Slicing a planar region

(a) A particle is confined by hard walls to |x| < 1 and |y| < w/2, where w = 1/4 − x²/16. Enclose the lowest eigenvalue E₀ of −∇².
(b) As in (a), with w = 1/3 − x²/12.
(c) As in (a), with w = 1/2 − x²/8.

Bounds are rounded outwards (lower ones down, upper ones up), and the constants 5.78 and 49/5 are rounded down. Gaps and percentages come from the rounded numbers as printed.

(a) As
  1/4 − w = x²/16 ≥ 0
the region fits in a rectangle, and E₀ ≥ π²(1/4 + 16) = 65π²/4 > 160.38. The region's area is 1/2 − 1/24 = 11/24, so by Faber–Krahn, with the unit disc's level above 5.78, E₀ ≥ 5.78π/(11/24) = 3468π/275 > 39.61.

Each vertical slice costs at least π²/w², and π² > 49/5. So for any f(x) > 0, E₀ ≥ inf U with U = 49/(5w²) − f″/f.

f = (1 − x²) has −f″/f = −2/((1 + x)(x − 1)), and
  (1 − x)(1 + x)(2 − x)²(2 + x)²(U − 794/5) = 6432x²/5 − 7136x⁴/5 + 794x⁶/5 = x²(1 − x²)(6342/5 − 794x²/5) + 18x² ≥ 0
so E₀ ≥ 794/5 = 158.8.

f = e^(−9x²/2) has −f″/f = 9 − 81x², and
  (2 − x)²(2 + x)²(U − 497/3) = 32/15 − 128x²/3 + 1474x⁴/3 − 81x⁶ = (640/3)(x² − 1/10)² + x⁴(278 − 81x²) ≥ 0
so E₀ ≥ 497/3 > 165.66.

The state g(x)√(2/w) cos(πy/w) has the energy ∫[g′² + π²g²/w² + (π²/12 + 1/4)g²w′²/w²] and the squared norm ∫g², if g(±1) = 0. For g = 4(1 − x²)³w = 1 − 13x²/4 + 15x⁴/4 − 7x⁶/4 + x⁸/4,
  ∫g′² = 169/6 − 78 + 723/7 − 682/9 + 681/22 − 84/13 + 8/15 = 121664/45045
  ∫g²/w² = 32 − 64 + 96 − 640/7 + 160/3 − 192/11 + 32/13 = 32768/3003
  ∫g²w′²/w² = 1/6 − 3/5 + 15/14 − 10/9 + 15/22 − 3/13 + 1/30 = 512/45045
  ∫g² = 2 − 13/3 + 289/40 − 223/28 + 415/72 − 59/22 + 79/104 − 7/60 + 1/136 = 505216/765765
so E₀ ≤ [121664/45045 + 128/45045 + π²(32768/3003 + 128/135135)]/(505216/765765) < 167.35.

So 165.66 ≤ E₀ ≤ 167.35, a gap of 1.0% of E₀ itself. Numerically (uncertified) E₀ ≈ 167.104. On the same scale the lower bounds 160.38, 39.61, 158.80 and 165.66 miss it by 4.0%, 76%, 5.0% and 0.86%, and the upper by 0.15%.

(b) As
  1/3 − w = x²/12 ≥ 0
the region fits in a rectangle, and E₀ ≥ π²(1/4 + 9) = 37π²/4 > 91.29. The region's area is 2/3 − 1/18 = 11/18, so by Faber–Krahn, with the unit disc's level above 5.78, E₀ ≥ 5.78π/(11/18) = 2601π/275 > 29.71.

f = (1 − x²)e^(−x²/4) has −f″/f = 5/2 − x²/4, and
  (2 − x)²(2 + x)²(U − 725/8) = 6/5 + 701x² − 689x⁴/8 − x⁶/4 = x²(1 − x²)(691/8 + x²/4) + 4917x²/8 + 6/5 ≥ 0
so E₀ ≥ 725/8 > 90.62.

f = e^(−7x²/2) has −f″/f = 7 − 49x², and
  (2 − x)²(2 + x)²(U − 379/4) = 36/5 − 82x² + 1217x⁴/4 − 49x⁶ = (8405/36)(x² − 36/205)² + x⁴(637/9 − 49x²) ≥ 0
so E₀ ≥ 379/4 = 94.75.

For g = 3(1 − x²)³w = 1 − 13x²/4 + 15x⁴/4 − 7x⁶/4 + x⁸/4,
  ∫g′² = 169/6 − 78 + 723/7 − 682/9 + 681/22 − 84/13 + 8/15 = 121664/45045
  ∫g²/w² = 18 − 36 + 54 − 360/7 + 30 − 108/11 + 18/13 = 6144/1001
  ∫g²w′²/w² = 1/6 − 3/5 + 15/14 − 10/9 + 15/22 − 3/13 + 1/30 = 512/45045
  ∫g² = 2 − 13/3 + 289/40 − 223/28 + 415/72 − 59/22 + 79/104 − 7/60 + 1/136 = 505216/765765
so E₀ ≤ [121664/45045 + 128/45045 + π²(6144/1001 + 128/135135)]/(505216/765765) < 95.94.

So 94.75 ≤ E₀ ≤ 95.94, a gap of 1.2% of E₀ itself. Numerically (uncertified) E₀ ≈ 95.820. On the same scale the lower bounds 91.29, 29.71, 90.62 and 94.75 miss it by 4.7%, 69%, 5.4% and 1.1%, and the upper by 0.13%.

(c) As
  1/2 − w = x²/8 ≥ 0
the region fits in a rectangle, and E₀ ≥ π²(1/4 + 4) = 17π²/4 > 41.94. The region's area is 1 − 1/12 = 11/12, so by Faber–Krahn, with the unit disc's level above 5.78, E₀ ≥ 5.78π/(11/12) = 1734π/275 > 19.80.

f = (1 − x²)e^(−x²/4) has −f″/f = 5/2 − x²/4, and
  (2 − x)²(2 + x)²(U − 333/8) = 6/5 + 309x² − 297x⁴/8 − x⁶/4 = x²(1 − x²)(299/8 + x²/4) + 2173x²/8 + 6/5 ≥ 0
so E₀ ≥ 333/8 > 41.62.

f = e^(−9x²/4) has −f″/f = 9/2 − 81x²/4, and
  (2 − x)²(2 + x)²(U − 131/3) = 8/15 − 32x²/3 + 737x⁴/6 − 81x⁶/4 = (160/3)(x² − 1/10)² + x⁴(139/2 − 81x²/4) ≥ 0
so E₀ ≥ 131/3 > 43.66.

For g = 2(1 − x²)²w = 1 − 9x²/4 + 3x⁴/2 − x⁶/4,
  ∫g′² = 27/2 − 108/5 + 99/7 − 4 + 9/22 = 944/385
  ∫g²/w² = 8 − 32/3 + 48/5 − 32/7 + 8/9 = 1024/315
  ∫g²w′²/w² = 1/6 − 2/5 + 3/7 − 2/9 + 1/22 = 64/3465
  ∫g² = 2 − 3 + 129/40 − 29/14 + 3/4 − 3/22 + 1/104 = 3888/5005
so E₀ ≤ [944/385 + 16/3465 + π²(1024/315 + 16/10395)]/(3888/5005) < 44.49.

So 43.66 ≤ E₀ ≤ 44.49, a gap of 1.9% of E₀ itself. Numerically (uncertified) E₀ ≈ 44.372. On the same scale the lower bounds 41.94, 19.80, 41.62 and 43.66 miss it by 5.5%, 55%, 6.2% and 1.6%, and the upper by 0.27%.